Raising a lower bound for paired electrons, a few operators at a time: 6 electrons in 6 orbitals of acrylic acid

Acrylic acid (C₃H₄O₂, SMILES C=CC(=O)O, with its heavy atoms numbered from the left). Bond lengths in Å: C1–C2 1.33; C2–C3 1.48; C1–H7 1.08. We keep 6 electrons in 6 delocalized RHF/6-31G* orbitals, named by their main parts, and freeze the other 32. Filled in the mean field: 1 = σ(C2–C3), 2 = σ(C1–H7), 3 = π(C1–C2). Empty: 4 = π*(C1–C2), 5 = σ*(C1–H7) + σ*(C2–C3), 6 = σ*(C1–H7) − σ*(C2–C3).

We keep only the states in which every orbital is empty or holds a pair (seniority zero), so that each orbital is a pseudospin. Let b_p remove the pair from orbital p, and n_p = b_p†b_p. Operators on different orbitals commute, b_p b_p = 0 and b_p b_p† = 1 − n_p. Then H = Σ ε_p n_p + Σ_(p<q) [V_pq n_p n_q + K_pq (b_p†b_q + b_q†b_p)], where ε is the energy of a pair, V the repulsion of two pairs and K the exchange integral. It is defined by these rounded values, in millihartree, and any others are zero.
ε1 = −4963, ε2 = −4534, ε3 = −4199, ε4 = −3683, ε5 = −3013, ε6 = −2886
V12 = 1073, V13 = 1517, V14 = 1505, V15 = 1469, V16 = 1845, V23 = 1398, V24 = 1583, V25 = 1760, V26 = 1526, V34 = 1570, V35 = 1418, V36 = 1516, V45 = 1526, V46 = 1584, V56 = 1365
K12 = 38, K13 = 24, K14 = 19, K15 = 61, K16 = 92, K23 = 15, K24 = 28, K25 = 95, K26 = 66, K34 = 131, K35 = 11, K36 = 13, K45 = 16, K46 = 21, K56 = 187

E₀ is the lowest energy of this H for 3 pairs. Leaving out states can only raise the energy, so a lower bound for this H is not one for the whole active space. ⟨H⟩ is linear in the moments, the expectation values of normal-ordered products. As H is real, we can take the state to be real, so that a product and its adjoint have the same moment. Minimizing ⟨H⟩ over all values of the moments that meet a chosen set of necessary conditions is a semidefinite program, and gives a lower bound (the moment or sum-of-squares hierarchy, or bootstrap).

The conditions that we impose are:
- Products of occupations have the moments of some probability distribution over determinants with 3 pairs. Any other moment has the box bounds ±0.5.
- The square O†O has ⟨O†O⟩ ≥ 0 for every real combination O of the operators in a chosen basis, so that their moment matrix ⟨A†B⟩ is positive semidefinite. The basis can hold products of b, b† and n on up to two orbitals. The matrix has a block for each change in the number of pairs: b (with nb), b† (with nb†), b†b (with 1, n and nn), bb and b†b†. A moment enters the program when it first appears in H or in a condition, so a larger basis can bring new unknowns. So we test a candidate on the known part of its matrix, leaving out the operators whose products with it are new moments.

This H is small enough to diagonalize, so we do that first. To make a trial state, we take the main kets of the exact lowest state, and optimize and round their amplitudes. This trial state, which we don't normalize, gives an upper bound. Its kets list the orbitals that hold a pair.
ψ = 500|1 2 3⟩ − 92|1 2 4⟩ − 23|1 3 5⟩ − 17|2 3 6⟩ − 11|1 3 6⟩ − 10|2 3 5⟩ − 8|1 3 4⟩ + 4|1 4 5⟩ − 3|2 3 4⟩ + 3|2 4 6⟩ + 2|2 4 5⟩ + 2|1 4 6⟩
Its energy is U ≈ −9742.803, and its correlation energy, counted from its first ket, is 35. The orbitals hold 2.00, 1.99, 1.93, 0.07, 0.00 and 0.00 electrons, each rounded separately. By the gap we mean U minus the lower bound, and by a gain or loss a rise or fall of the lower bound. We also use E₀ to judge our progress and decide when to stop.

We start with an empty basis. The bound is then −10525.

At each step we look for single operators or small groups that would rule out the current minimizer, and shortlist them, mainly by cheap estimates that use ψ. We try each candidate by solving again, and keep the one that raises the bound most per operator. Those that we show or work through are picked afterwards: the winner, and a sample that favours large gains and violations. Choices are made before rounding, and ties or very near ties are broken arbitrarily. Gains, losses and computed bounds follow from the rounded gaps, so a very small gain or loss shows as zero. Moments, matrix entries, weights and other diagnostics are each rounded from unrounded values, so they can disagree in the last digits, or show as zero when small. Numbers are computed in floating point unless they are called proved. Proved bounds are rounded outwards, and the windows between them come from the printed numbers, as do percentages. By the minimizer we mean the optimal moments, taken near their analytic centre if they aren't unique.

The dual solution is a certificate: it writes ⟨H⟩ as the bound plus nonnegative terms, such as weighted squares. A term's slack is its value in ψ, so the slacks add up to the gap and show where the bound, or ψ, falls short. In a tight certificate, an operator's square can therefore have a large weight only if the operator nearly annihilates ψ. A certificate's split into squares isn't unique, so squares that we quote in different places can come from different splits.

Step 1. The gap is 782. We try 12 candidates, and show 9.
Terms with most slack, taking at most one from each block: 374(0.5 + ⟨b5†b6⟩) has 188; 190(0.5 + ⟨b2†b5⟩) has 86; 184(0.5 + ⟨b1†b6⟩) has 86.
(a) The minimizer has ⟨b5†b6⟩ = −0.5 (0.00 in ψ; coefficient 374 in ⟨H⟩, counting every term with this moment), ⟨b2†b6⟩ = −0.5 (−0.02 in ψ; coefficient 132 in ⟨H⟩), ⟨b2†b5⟩ = −0.5 (−0.05 in ψ; coefficient 190 in ⟨H⟩), ⟨n2⟩ = 1, ⟨n5⟩ = 0 and ⟨n6⟩ = 0. For O = b5 + b6 + 0.6 b2,
⟨O†O⟩ = ⟨n5⟩ + ⟨n6⟩ + 0.36⟨n2⟩ + 2⟨b5†b6⟩ + 1.2⟨b2†b5⟩ + 1.2⟨b2†b6⟩ = 0.00 + 0.00 + 0.36 − 1.00 − 0.60 − 0.60 = −1.84, against 0.29 in ψ.
Adding b2, b5 and b6 would constrain ⟨b5†b6⟩, ⟨b2†b5⟩ and ⟨b2†b6⟩, whose box-bound terms have slack 188 + 86 + 63 = 337. They gain 340.
(b) The minimizer has ⟨n5n6⟩ = 0. For O = n5b6† + n6b5†,
⟨O†O⟩ = [⟨n5⟩ − ⟨n5n6⟩] + [⟨n6⟩ − ⟨n5n6⟩] + 2⟨b5†b6⟩ = 0.00 + 0.00 − 1.00 = −1.00, against 0.01 in ψ.
Adding n5b6† and n6b5† would constrain ⟨b5†b6⟩, whose box-bound term has slack 188. They gain 187.
Gains from other candidates: the constant and b5†b6 → 167; n5 and b5†b6 → 187; b6†b5 and n6 → 187; b1, b5 and b6 → 333; b4, b5 and b6 → 224; b5 and b6 → 187; b1†, b2† and b3† → 77.
We keep b2, b5 and b6. To see why b5 and b2 go together, note that b5|1 3 5⟩ = b2|1 2 3⟩. These kets have amplitudes −23 and 500 in ψ, so they cancel in b5 + 0.046 b2. Its square averages to 0.00040 in ψ, against 0.0025 for b5 alone. The new certificate has b2 in the square of b5 + 0.69 b6 + 0.08 b2, with weight 1173, and its cross terms with b2 supply all of the coefficient 190 of ⟨b2†b5⟩ in ⟨H⟩.

Step 2. The gap is 442. We try 13 candidates, and show 9.
Terms with most slack: 184(0.5 + ⟨b1†b6⟩) has 86; 262(0.5 + ⟨b3†b4⟩) has 84; 122(0.5 + ⟨b1†b5⟩) has 59.
(a) The minimizer has ⟨b1†b3⟩ = −0.5 (0.00 in ψ; coefficient 48 in ⟨H⟩), ⟨b1†b4⟩ = −0.5 (−0.01 in ψ; coefficient 38 in ⟨H⟩), ⟨b3†b4⟩ = −0.5 (−0.18 in ψ; coefficient 262 in ⟨H⟩), ⟨n1⟩ = 1, ⟨n3⟩ = 1.00 and ⟨n4⟩ = 0. For O = b1† + b3† + 0.6 b4†,
⟨O†O⟩ = [1 − ⟨n1⟩] + [1 − ⟨n3⟩] + 0.36[1 − ⟨n4⟩] + 2⟨b1†b3⟩ + 1.2⟨b1†b4⟩ + 1.2⟨b3†b4⟩ = 0.00 + 0.00 + 0.36 − 1.00 − 0.60 − 0.60 = −1.84, against 0.16 in ψ.
Adding b1†, b3† and b4† would constrain ⟨b3†b4⟩, ⟨b1†b3⟩ and ⟨b1†b4⟩, whose box-bound terms have slack 84 + 24 + 19 = 127. They gain 144.
(b) The minimizer has ⟨b1†b5⟩ = −0.5 (−0.02 in ψ; coefficient 122 in ⟨H⟩), ⟨b1†b6⟩ = −0.5 (−0.03 in ψ; coefficient 184 in ⟨H⟩), ⟨n5⟩ = 0.00, ⟨n6⟩ = 0.00 and ⟨b5†b6⟩ = 0.00. For O = b5 + b6 + 0.7 b1,
⟨O†O⟩ = ⟨n5⟩ + ⟨n6⟩ + 0.49⟨n1⟩ + 2⟨b5†b6⟩ + 1.4⟨b1†b5⟩ + 1.4⟨b1†b6⟩ = 0.00 + 0.00 + 0.49 + 0.00 − 0.70 − 0.70 = −0.91, against 0.42 in ψ.
Adding b1 would constrain ⟨b1†b6⟩, ⟨b1†b5⟩ and ⟨b1†b2⟩, whose box-bound terms have slack 86 + 59 + 38 = 183. It gains 153.
(c) The minimizer has ⟨n3n4⟩ = 0. For O = n4b3† + 0.4 b4†,
⟨O†O⟩ = [⟨n4⟩ − ⟨n3n4⟩] + 0.16[1 − ⟨n4⟩] + 0.8⟨b3†b4⟩ = 0.00 + 0.16 − 0.40 = −0.24, against 0.045 in ψ.
Adding b4† and n4b3† would constrain ⟨b3†b4⟩, whose box-bound term has slack 84. They gain 107.
Gains from other candidates: b1 and b3 → 179; b1, b3 and b4 → 378; b1 and b4 → 236; b3 and b4 → 201; b4 → 64; b2†, b3† and b4† → 144.
We keep b1. Note that b6|2 3 6⟩ = b1|1 2 3⟩. These kets have amplitudes −17 and 500 in ψ, so they cancel in b6 + 0.034 b1. Its square averages to 0.00048 in ψ, against 0.0016 for b6 alone. The new certificate has b1 in the square of b6 + 0.66 b5 + 0.07 b1 + 0.07 b2, with weight 1290, and its cross terms with b1 supply all of the coefficient 184 of ⟨b1†b6⟩ in ⟨H⟩.

Step 3. The gap is 289.0. We try 14 candidates, and show 10.
Terms with most slack: 262(0.5 + ⟨b3†b4⟩) has 84; 63(0.5 + ⟨b1†b2⟩) has 32.
(a) The minimizer has ⟨b3†b6⟩ = −0.5 (0.00 in ψ; coefficient 26 in ⟨H⟩), ⟨b3†b5⟩ = −0.5 (0.00 in ψ; coefficient 22 in ⟨H⟩), ⟨n3⟩ = 1.00, ⟨n5⟩ = 0.00, ⟨n6⟩ = 0.00 and ⟨b5†b6⟩ = 0.00. For O = b5 + b6 + 0.7 b3,
⟨O†O⟩ = ⟨n5⟩ + ⟨n6⟩ + 0.49⟨n3⟩ + 2⟨b5†b6⟩ + 1.4⟨b3†b5⟩ + 1.4⟨b3†b6⟩ = 0.00 + 0.00 + 0.49 + 0.00 − 0.70 − 0.70 = −0.91, against 0.48 in ψ.
Adding b3 would constrain ⟨b1†b3⟩, ⟨b2†b3⟩, ⟨b3†b6⟩ and ⟨b3†b5⟩, whose box-bound terms have slack 24 + 15 + 13 + 11 = 63. It gains 26.0.
(b) The minimizer has ⟨b3†b4⟩ = −0.5 (−0.18 in ψ; coefficient 262 in ⟨H⟩), ⟨n4⟩ = 0 and ⟨n3n4⟩ = 0. For O = n4b3† + 0.4 b4†,
⟨O†O⟩ = [⟨n4⟩ − ⟨n3n4⟩] + 0.16[1 − ⟨n4⟩] + 0.8⟨b3†b4⟩ = 0.00 + 0.16 − 0.40 = −0.24, against 0.045 in ψ.
Adding b4† and n4b3† would constrain ⟨b3†b4⟩, whose box-bound term has slack 84. They gain 107.0.
(c) The minimizer has ⟨b4†b6⟩ = −0.5 (0.00 in ψ; coefficient 42 in ⟨H⟩). For O = b4 + b6 + 0.6 b3,
⟨O†O⟩ = ⟨n4⟩ + ⟨n6⟩ + 0.36⟨n3⟩ + 2⟨b4†b6⟩ + 1.2⟨b3†b4⟩ + 1.2⟨b3†b6⟩ = 0.00 + 0.00 + 0.36 − 1.00 − 0.60 − 0.60 = −1.84, against 0.17 in ψ.
Adding b3 and b4 would constrain ⟨b3†b4⟩, ⟨b2†b4⟩, ⟨b1†b3⟩, ⟨b4†b6⟩ and 5 more, whose box-bound terms have slack 84 + 27 + 24 + 21 + 74 = 230. They gain 224.6, and separately they gain 26.0 and 83.2.
Gains from other candidates: n3 and b3†b4 → 107.1; b4 → 83.2; n1b2 → 30.1; n2b1 → 28.7; b1†, b2† and b3† → 70.5; b1†, b3† and b4† → 144.3; b2†, b3† and b4† → 143.8.
We keep b3 and b4. Note that b4|1 2 4⟩ = b3|1 2 3⟩. These kets have amplitudes −92 and 500 in ψ, so they cancel in b4 + 0.18 b3. Its square averages to 0.00031 in ψ, against 0.033 for b4 alone. The new certificate has b3 in the square of b4 + 0.25 b3 + 0.11 b2 + 0.1 b1 + …, with weight 517, and its cross terms with b3 supply all of the coefficient 262 of ⟨b3†b4⟩ in ⟨H⟩.

In tables, O combines the new operators, and perhaps some already in the basis, so that its square has a negative average at the minimizer.

Step 4. The gap is 64.4. We try 19 candidates, and show 6.
Terms with most slack: the square of b6 + 0.97 b5 + 0.61 b3 + 0.6 b2 + … with weight 35 has 29; 44(0.5 + ⟨b1†b2⟩) has 22; 21(0.5 + ⟨b1†b3⟩) has 11.
The off-diagonal moments that lower the minimizer's energy most, relative to ψ, are ⟨b1†b2⟩ = −0.5 (0.00 in ψ; coefficient 76 in ⟨H⟩), ⟨b1†b3⟩ = −0.5 (0.00 in ψ; coefficient 48 in ⟨H⟩) and ⟨b2†b3⟩ = −0.49 (0.00 in ψ; coefficient 30 in ⟨H⟩).
The minimizer has ⟨b1†b2⟩ = −0.5 (0.00 in ψ; coefficient 76 in ⟨H⟩), ⟨n2⟩ = 1 and ⟨n1n2⟩ = 1. For O = b2† + n2b1†,
⟨O†O⟩ = [1 − ⟨n2⟩] + [⟨n2⟩ − ⟨n1n2⟩] + 2⟨b1†b2⟩ = 0.00 + 0.00 − 1.00 = −1.00, against 0.01 in ψ.
Adding b2† and n2b1† would constrain ⟨b1†b2⟩, whose box-bound term has slack 22. They gain 30.7.
Other candidates:
add | O | ⟨O†O⟩ | in ψ | gain
n1, b1†b2 | b1†b2 + 0.4 n1 | −0.24 | 0.16 | 29.2
n1, b1†b2, n1n2 | b1†b2 + 0.8 n1 − 0.6 n1n2 | −0.76 | 0.046 | 30.7
n1b2 | b2 − 0.9 n1b2 + 0.4 b1 | −0.23 | 0.17 | 29.5
b1†, n1b2† | b1† + n1b2† | −1.0 | 0.01 | 30.7
n1b2†, n2b1† | n1b2† + n2b1† | −1.0 | 0.01 | 30.7
We keep n1b2. Note that n1b2|1 2 3⟩ = b2|1 2 3⟩. So this ket of ψ is annihilated by n1b2 − b2. Its square averages to 0.002 in ψ, against 1.0 for n1b2 alone. The new certificate has n1b2 in the square of b2 − 0.99 n1b2 + 0.05 b1 + …, with weight 641.

Step 5. The gap is 34.9. We try 22 candidates, and show 6.
Off the diagonal, the energy is lowered most by ⟨b1†b3⟩ = −0.5 (0.00 in ψ; coefficient 48 in ⟨H⟩), ⟨b2†b3⟩ = −0.49 (0.00 in ψ; coefficient 30 in ⟨H⟩) and ⟨b1†b2⟩ = −0.04 (0.00 in ψ; coefficient 76 in ⟨H⟩).
add | O | ⟨O†O⟩ | in ψ | gain
1, b2†b1, b3†b1 | b3†b1 + 0.9 b2†b1 + 0.3 | −1.1 | 0.13 | 21.0
b2†b1, b3†b1 | b2†b1 + b3†b1 | −1.0 | 0.04 | 9.1
n1b3 | b3 − 0.9 n1b3 + 0.4 b1 | −0.23 | 0.17 | 17.7
n3b1 | b1 − 0.9 n3b1 + 0.5 b3 | −0.22 | 0.29 | 13.4
b3†, n3b1† | b3† + n3b1† | −1.0 | 0.04 | 19.4
n1b3†, n3b1† | n1b3† + n3b1† | −1.0 | 0.04 | 19.4
We keep n1b3. Note that n1b3|1 2 3⟩ = b3|1 2 3⟩. So this ket of ψ is annihilated by n1b3 − b3. Its square averages to 0.002 in ψ, against 1.0 for n1b3 alone. The new certificate has n1b3 in the square of b3 − n1b3 + 0.06 b1 + 0.03 b2 + …, with weight 336.

Step 6. The gap is 17.21. We try 22 candidates, and show 8.
Terms with most slack: 18(0.5 + ⟨n1b2†b3⟩) has 9.1; the square of b2 − 0.91 n1b2 + 0.9 b6 + 0.74 b5 + … with weight 299 has 5.1.
Off the diagonal, the energy is lowered most by ⟨b2†b3⟩ = −0.50 (0.00 in ψ; coefficient 30 in ⟨H⟩), ⟨b1†b2⟩ = −0.06 (0.00 in ψ; coefficient 76 in ⟨H⟩) and ⟨b1†b3⟩ = −0.06 (0.00 in ψ; coefficient 48 in ⟨H⟩).
add | O | ⟨O†O⟩ | in ψ | gain
n1, b2†b3, n1n3 | b2†b3 + 0.7 n1 − 0.5 n1n3 | −0.65 | 0.061 | 9.09
b2†b1, b3†b1 | b2†b1 + b3†b1 | −1.0 | 0.04 | 9.09
n2b1 | b1 + b2 − n2b1 − 0.9 n1b2 | −0.10 | 0.018 | 2.64
n2b3 | b3 − 0.9 n2b3 + 0.4 n1b2 | −0.23 | 0.17 | 9.92
n3b2 | b2 − 0.9 n3b2 + 0.5 n1b3 | −0.22 | 0.29 | 6.17
n1b2†, n1b3† | n1b2† + n1b3† | −1.0 | 0.04 | 9.09
n1b2†, n2b3† | n1b2† + n2b3† | −1.0 | 0.04 | 9.09
n1b3†, n3b2† | n1b3† + n3b2† | −1.0 | 0.04 | 9.09
We keep n2b3. The new certificate has n2b3 in the square of b3 − 0.97 n2b3 + 0.61 n1b2 − 0.59 b2 + …, with weight 444.

If a square averages to −v at the minimizer, forcing it up to zero should raise the bound by about kv²/2, where k is its stiffness. A new operator often gains more than that, since it allows other squares too. One extra solve gives the stiffness of every square: 1/k = gᵀ(∇²Φ)⁻¹g, where g is the gradient of that average with respect to the independent moments, and Φ = −μ Σ log det is the interior-point solver's barrier, summed over the blocks and scalar inequalities, at the central path's point with μ = gap/200. These estimates can be a poor guide, so we leave them out at steps where box bounds account for much of the gap, and out of a step's table, or its set of worked examples, if that has an estimate far above the gap.

Step 7. The gap is 7.29. We try 23 candidates, and show 10.
(a) The minimizer has ⟨b1†b2⟩ = −0.044 (0.00 in ψ; coefficient 76 in ⟨H⟩), ⟨n1⟩ = 1.00, ⟨n2⟩ = 1.00 and ⟨n1n2⟩ = 0.996. For O = b1 + b2 − n1b2 − n2b1,
⟨O†O⟩ = ⟨n1⟩ + ⟨n2⟩ + 2⟨n1n2⟩ + 2⟨b1†b2⟩ − 4⟨n1n2⟩ = 1.000 + 1.000 + 1.992 − 0.088 − 3.984 = −0.080, against 0.0079 in ψ.
Adding n2b1 would bring in the new moments ⟨n2b1†b4⟩, ⟨n2b1†b5⟩ and ⟨n2b1†b6⟩, and give the enlarged matrix the lowest eigenvalue −0.026, whose eigenvector's square has stiffness 8100, which suggests a gain of 2.7. It gains 1.71.
(b) The minimizer has ⟨n1⟩ = 0.997. For O = b2†b1 + 0.7 n2 − 0.7 n1n2,
⟨O†O⟩ = [⟨n1⟩ − ⟨n1n2⟩] + 0.49⟨n2⟩ + 0.49⟨n1n2⟩ + 1.4⟨b1†b2⟩ − 0.98⟨n1n2⟩ = 0.001 + 0.490 + 0.488 − 0.062 − 0.976 = −0.059, against 0.0061 in ψ.
Adding b2†b1, n2 and n1n2 would give eigenvalue −0.030 and stiffness 4900, so we expect 2.2. They gain 1.56.
Gains from other candidates: n2b5 → 0.34; n3b1 → 0.70; b1† and b2† → 1.50; b1†, b2† and b3† → 2.43; b1† and n1b2† → 1.54; b2† and n2b1† → 1.54; n1b2† and n2b1† → 1.56; b1†b3† and b1†b6† → 0.36.
We keep n2b1. The new certificate has n2b1 in the square of n2b1 − b1 − 0.85 b2 + 0.84 n1b2 + …, with weight 36.

Step 8. The gap is 5.58. We try 23 candidates.
Terms with most slack: the square of n1b3 − 0.73 b6 − 0.66 b5 − 0.63 b3 + … with weight 465 has 2.5.
Off the diagonal, the energy is lowered most by ⟨b1†b6⟩ = −0.047 (−0.034 in ψ; coefficient 184 in ⟨H⟩), ⟨b2†b5⟩ = −0.058 (−0.046 in ψ; coefficient 190 in ⟨H⟩), ⟨b1†b5⟩ = −0.034 (−0.020 in ψ; coefficient 122 in ⟨H⟩) and ⟨b1†b3⟩ = −0.028 (0.001 in ψ; coefficient 48 in ⟨H⟩).
As a check, we then solve for each operator not yet in block b, with these gains: n1b4 → 0.10; n1b5 → 0.27; n1b6 → 0.21; n2b4 → 0.23; n2b5 → 0.39; n2b6 → 0.18; n3b1 → 0.54; n3b2 → 0.22; n3b4 → 0.00; n3b5 → 0.02; n3b6 → 0.05; n4b1 → 0.01; n4b2 → 0.03; n4b3 → 0.00; n4b5 → 0.00; n4b6 → 0.00; n5b1 → 0.01; n5b2 → 0.02; n5b3 → 0.11; n5b4 → 0.00; n5b6 → 0.00; n6b1 → 0.01; n6b2 → 0.01; n6b3 → 0.16; n6b4 → 0.00; n6b5 → 0.00.
The best of these is also the best of our candidates. We keep n3b1.

Step 9. The gap is 5.04. We try 25 candidates, and show 9.
add | lowest eigenvector of the enlarged matrix | eigenvalue −v | eigenvector's square in ψ | k | kv²/2 | gain
b1†b2, b6†b2 | b1†b2 + 0.05 b6†b2 | −0.0022 | 0.00062 | 340000 | 0.82 | 0.89
b2†b1, b3†b1, b4†b1 | 0.8 b2†b1 + 0.6 b3†b1 + 0.1 b4†b1 | −0.024 | 0.0016 | 1100 | 0.32 | 0.55
n1b6 | 0.9 b6 − 0.5 n1b6 + … | −0.0014 | 0.00014 | 860000 | 0.84 | 0.87
n2b4 | 0.8 b4 − 0.5 n2b4 + 0.03 n2b3 + 0.03 b3 + … | −0.00067 | 0.00033 | 690000 | 0.15 | 0.24
n3b2 | 0.7 n2b3 − 0.4 b3 − 0.4 n1b3 + 0.3 n3b2 + … | −0.0061 | 0.0068 | 4400 | 0.08 | 0.19
n3b5 | n3b5 + 0.2 b5 + 0.2 n2b3 − 0.08 b3 + … | −0.00074 | 0.0031 | 130000 | 0.04 | 0.04
n1b2†, n2b3†, n2b4† | 0.8 n1b2† + 0.6 n2b3† + 0.1 n2b4† | −0.024 | 0.0016 | 1100 | 0.32 | 0.55
n2b1†, n1b6† | n2b1† + 0.05 n1b6† | −0.0022 | 0.00062 | 340000 | 0.82 | 0.89
b1b3, b3b6 | b3b6 + 0.05 b1b3 | −0.0021 | 0.00064 | 340000 | 0.75 | 0.65
We keep n1b6.

Steps 10 to 15, showing only what we keep:
step | gap | add | O | ⟨O†O⟩ | in ψ | gain
10 | 4.17 | n3b2 | b3 − n2b3 + 0.5 b2 − 0.5 n3b2 | −0.014 | 0.014 | 0.23
11 | 3.94 | n3b5 | n3b5 + 0.5 b5 + 0.1 n3b2 | −0.0052 | 0.0018 | 0.71
12 | 3.23 | n2b6 | n2b6 − 0.5 n1b6 + 0.04 n2b1 | −0.0015 | 0.00016 | 0.87
13 | 2.362 | n3b4 | n3b4 + 0.04 n3b2 + 0.03 n3b1 | −0.0020 | 0.0011 | 0.705
14 | 1.657 | n2b5 | n2b5 + 0.03 n2b1 | −0.00084 | 0.00010 | 0.350
15 | 1.307 | b1†b2, b3†b2, b4†b2 | b3†b2 + 0.9 b1†b2 + 0.2 b4†b2 | −0.016 | 0.0014 | 0.359

With 20 operators added, the bound is −9743.751 and the gap is 0.948. We stop here to keep the program small.

Gains from completing one block: b†b → 0.848; b → 0.353; b† → 0.848; bb → 0.066; b†b† → 0.160.
Putting every allowed operator into the basis would leave a gap of 0.100.

To see which of the first 14 choices still matter, we take each out of the final basis in turn:
operators | gain when added | loss if removed now
b2, b5, b6 | 340 | 631
b1 | 153 | 229.2
b3, b4 | 224.6 | 252.9
n1b2 | 29.5 | 3.49
n1b3 | 17.7 | 0.015
n2b3 | 9.92 | 3.38
n2b1 | 1.71 | 2.93
n3b1 | 0.54 | 1.007
n1b6 | 0.87 | 1.436
n3b2 | 0.23 | 1.260
n3b5 | 0.71 | 1.400
n2b6 | 0.87 | 1.094
n3b4 | 0.705 | 0.674
n2b5 | 0.350 | 0.405

A cheaper search takes the candidate with the highest score per operator at each step, without trying the others. Let −v be the lowest eigenvalue that the candidate's block would have at the minimizer, and s the average in ψ of that eigenvector's square. From the same start, each score picks up to 13 operators, and stops sooner if it finds no candidate that fits. These are its picks, and the gap after each:
By the violation v: b4, b5 and b6 → 558; b1 → 393; b3 → 258.0; b2 → 64.4; b1†, b2† and b3† → 4.87; b4† → 4.19; b5† → 3.04; b6† → 1.696; n2b1† → 0.928.
By the relative violation v/(v + s): n5 and b5†b6 → 595; b5†b4 → 579; b4†b6 → 558; b5†b2 → 469; b2†b4 → 442; b2†b6 → 378; n2n5 → 377; b2†b5 → 376; b5†b1 → 318; b1†b4 → 299.1; b1†b2 → 294.6; b1†b6 → 204.6.
By their product v²/(v + s): b4, b5 and b6 → 558; b1, b2 and b3 → 64.4; b1†, b2† and b3† → 4.87; b4† → 4.19; b5† → 3.04; b6† → 1.696; n2b1† → 0.928.
The search above left 3.94 after 13 operators.

The sum-of-squares certificate for the conditions that we chose, rounded to rational numbers and verified in exact arithmetic, proves E₀ ≥ −9743.752. These are some of its main squares:
weight | operator | slack
4061 | n2b6 − 0.44 b6 − 0.16 n1b6 + 0.09 n2b5 + … | 0.04
2018 | n3b4 − 0.31 b4 − 0.06 b3 + … | 0.05
1870 | n2b5 − 0.42 b5 − 0.11 b2 + 0.1 n1b2 + … | 0.18
1367 | n3b5 − 0.15 b5 + 0.06 n3b2 + … | 0.03
1204 | b6 − 0.37 n1b6 + 0.08 b5 + 0.04 b1 + … | 0.03
671 | b5 + 0.12 n1b2 + 0.11 b3 − 0.1 n2b3 + … | 0.20

With the trial state, we have proved −9743.752 ≤ E₀ ≤ −9742.803, a window of 0.949, or 2.7% of ψ's correlation energy. Our earlier diagonalization gave E₀ ≈ −9742.903, so the lower bound is off by 0.849 and the upper by 0.100.